Charge transfer with four strictly correlated electrons on 8 sites of a honeycomb lattice

A finite lattice model has four electrons, at most one per site. Along two unit vectors at 60°, the sites are A (0,0), B (1,0), C (1,1), D (2,1), E (0,2), F (2,2), G (3,2), H (1,3):

  A B
     C D
    E   F G
       H

The Coulomb pair energy 100/r is rounded to w = 100, 58, 50, 38, 33, 29, 28, 23 at squared distances r² = 1, 3, 4, 7, 9, 12, 13, 19. For 0 ≤ x ≤ 0.7 the mean occupations are ρ = A 0.4, B 0.3 + x, C 0.4, D x, E 0.9 − x, F 1 − x, G 0.1 + x, H 0.9 − x. A plan is a mixture of configurations (lists of occupied sites) with these means, and V(x) is the least mean repulsion of any plan.

The pair energies are
    B   C   D   E   F   G   H
A 100  58  38  50  29  23  28
B     100  58  58  38  29  33
C         100 100  58  38  50
D              58 100  58  58
E                  50  33  58
F                     100 100
G                          58

Lower bounds. For a potential u on the sites, let c be the least of repulsion minus summed u over the 70 configurations. Averaging over a plan gives V(x) ≥ c + Σ u_i ρ_i(x), a line of slope u_B + u_D + u_G − u_E − u_F − u_H. Each u below is optimal at the stated x, and a configuration that attains c is in brackets.
1. At x = 0, u = (0, 22, 101, 81, 93, 113, 34, 71) has c = 345 − 307 = 38 (ACEF) and Σuρ = 311 − 140x, so V ≥ 349 − 140x.
2. At x = 0.7, u = (14, 82, 91, 77, 2, 57, 0, 2) has c = 363 − 230 = 133 (ABDF) and Σuρ = 127.2 + 98x, so V ≥ 260.2 + 98x.
3. Lines 1 and 2 cross at x ≈ 0.37, where u = (17, 70, 68, 54, 29, 68, 0, 29) has c = 325 − 184 = 141 (ABEF) and Σuρ = 175.2 − 2x, so V ≥ 316.2 − 2x.
4. Lines 1 and 3 cross at x ≈ 0.24, where u = (0, 37, 105, 91, 82, 105, 37, 66) has c = 323 − 276 = 47 (ACFH) and Σuρ = 295 − 88x, so V ≥ 342 − 88x.
5. Lines 2 and 3 cross at x = 0.56, where u = (18, 71, 69, 55, 17, 68, 0, 17) has c = 363 − 212 = 151 (ABDF) and Σuρ = 154.7 + 24x, so V ≥ 305.7 + 24x.
6. Lines 1 and 4 cross at x ≈ 0.13, where u = (0, 23, 94, 74, 85, 105, 34, 63) has c = 345 − 284 = 61 (ACEF) and Σuρ = 286.1 − 122x, so V ≥ 347.1 − 122x.
7. Lines 3 and 5 cross at x ≈ 0.40, where u = (17, 70, 68, 54, 17, 68, 0, 17) has c = 325 − 172 = 153 (ABEF) and Σuρ = 153.6 + 22x, so V ≥ 306.6 + 22x.
8. Lines 2 and 5 cross at x ≈ 0.61, where u = (14, 71, 80, 66, 2, 57, 0, 2) has c = 363 − 208 = 155 (ABDF) and Σuρ = 119.5 + 76x, so V ≥ 274.5 + 76x.
9. Lines 1 and 6 cross at x ≈ 0.11, where u = (0, 22, 94, 74, 86, 106, 34, 64) has c = 345 − 286 = 59 (ACEF) and Σuρ = 288.6 − 126x, so V ≥ 347.6 − 126x.

Upper bounds. At both ends, and wherever the highest line changes, a plan attains it:
x = 0: 0.3 AEFH + 0.3 BEFH + 0.2 CEFH + 0.1 ACFH + 0.1 CEFG costs 0.3·315 + 0.3·337 + 0.2·416 + 0.1·323 + 0.1·379 = 349.
Lines 1 and 9, x = 1.4/14 = 0.1: 0.4 BEFH + 0.2 ACFH + 0.1 ADEF + 0.1 AEFH + 0.1 CEFG + 0.1 CEGH costs 0.4·337 + 0.2·323 + 0.1·325 + 0.1·315 + 0.1·379 + 0.1·337 = 335.
Lines 9 and 6, x = 0.5/4 = 0.125: 0.425 BEFH + 0.225 ACFH + 0.125 ADEF + 0.125 CEGH + 0.05 AEFG + 0.05 CEFG costs 0.425·337 + 0.225·323 + 0.125·325 + 0.125·337 + 0.05·285 + 0.05·379 = 331.85.
Lines 6 and 4, x = 5.1/34 = 0.15: 0.35 BEFH + 0.25 ACFH + 0.15 ADEF + 0.15 CEGH + 0.1 BEFG costs 0.35·337 + 0.25·323 + 0.15·325 + 0.15·337 + 0.1·308 = 328.8.
Lines 4 and 3, x = 25.8/86 = 0.3: 0.4 ACFH + 0.3 BDEG + 0.2 BEFH + 0.1 BEFG costs 0.4·323 + 0.3·294 + 0.2·337 + 0.1·308 = 315.6.
Lines 3 and 7, x = 9.6/24 = 0.4: 0.3 ACFH + 0.2 BDEG + 0.1 ABEF + 0.1 BCGH + 0.1 BDEF + 0.1 BDGH + 0.1 BEFG costs 0.3·323 + 0.2·294 + 0.1·325 + 0.1·308 + 0.1·362 + 0.1·294 + 0.1·308 = 315.4.
Lines 7 and 5, x = 0.9/2 = 0.45: 0.15 ABEF + 0.15 ACFH + 0.15 BCGH + 0.15 BDEF + 0.15 BDEG + 0.15 BDGH + 0.1 ACFG costs 0.15·325 + 0.15·323 + 0.15·308 + 0.15·362 + 0.15·294 + 0.15·294 + 0.1·306 = 316.5.
Lines 5 and 8, x = 31.2/52 = 0.6: 0.3 ABDF + 0.3 BCGH + 0.3 BDEG + 0.1 ACFG costs 0.3·363 + 0.3·308 + 0.3·294 + 0.1·306 = 320.1.
Lines 8 and 2, x = 14.3/22 = 0.65: 0.25 ABDF + 0.25 BCGH + 0.25 BDEG + 0.1 ABDG + 0.1 BCFG + 0.05 ACDG costs 0.25·363 + 0.25·308 + 0.25·294 + 0.1·306 + 0.1·363 + 0.05·315 = 323.9.
x = 0.7: 0.2 ABDF + 0.2 ABDG + 0.2 BCGH + 0.2 BDEG + 0.1 BCDG + 0.1 BCFG costs 0.2·363 + 0.2·306 + 0.2·308 + 0.2·294 + 0.1·383 + 0.1·363 = 328.8.
Mixing neighbouring plans attains it in between, so V is exact throughout. Its greatest sag below its end-to-end chord is 24.74, and relative to that the largest gap was 76% with 2 lines, 22% with 3, 16% with 4, 3.1% with 5 to 7 and 0.31% with 8.

At a kink two potentials are optimal, so their difference stops a combination of counts n from fluctuating:
x | slope | in every optimal plan
0.1 | −140 → −126 | n(ABG) = 1
0.125 | −126 → −122 | n(B) − n(EFH) = −2
0.15 | −122 → −88 | 17n(D) + 14n(B) + 11n(C) + 3n(GH) − 3n(E) = 14, and also n(BCD) = 1
0.3 | −88 → −2 | 35n(B) + 27n(A) − 8n(E) = 27, and also n(AB) = 1
0.4 | −2 → 22 | n(EH) = 1
0.45 | 22 → 24 | n(ABCD) = 2
0.6 | 24 → 76 | 26n(CD) + 15n(BG) + 11n(A) + 4n(F) = 56, and also n(CD) = 1
0.65 | 76 → 98 | n(BCD) = 2
For any bias b between −88 and −2, V(x) − bx is least at x = 0.3.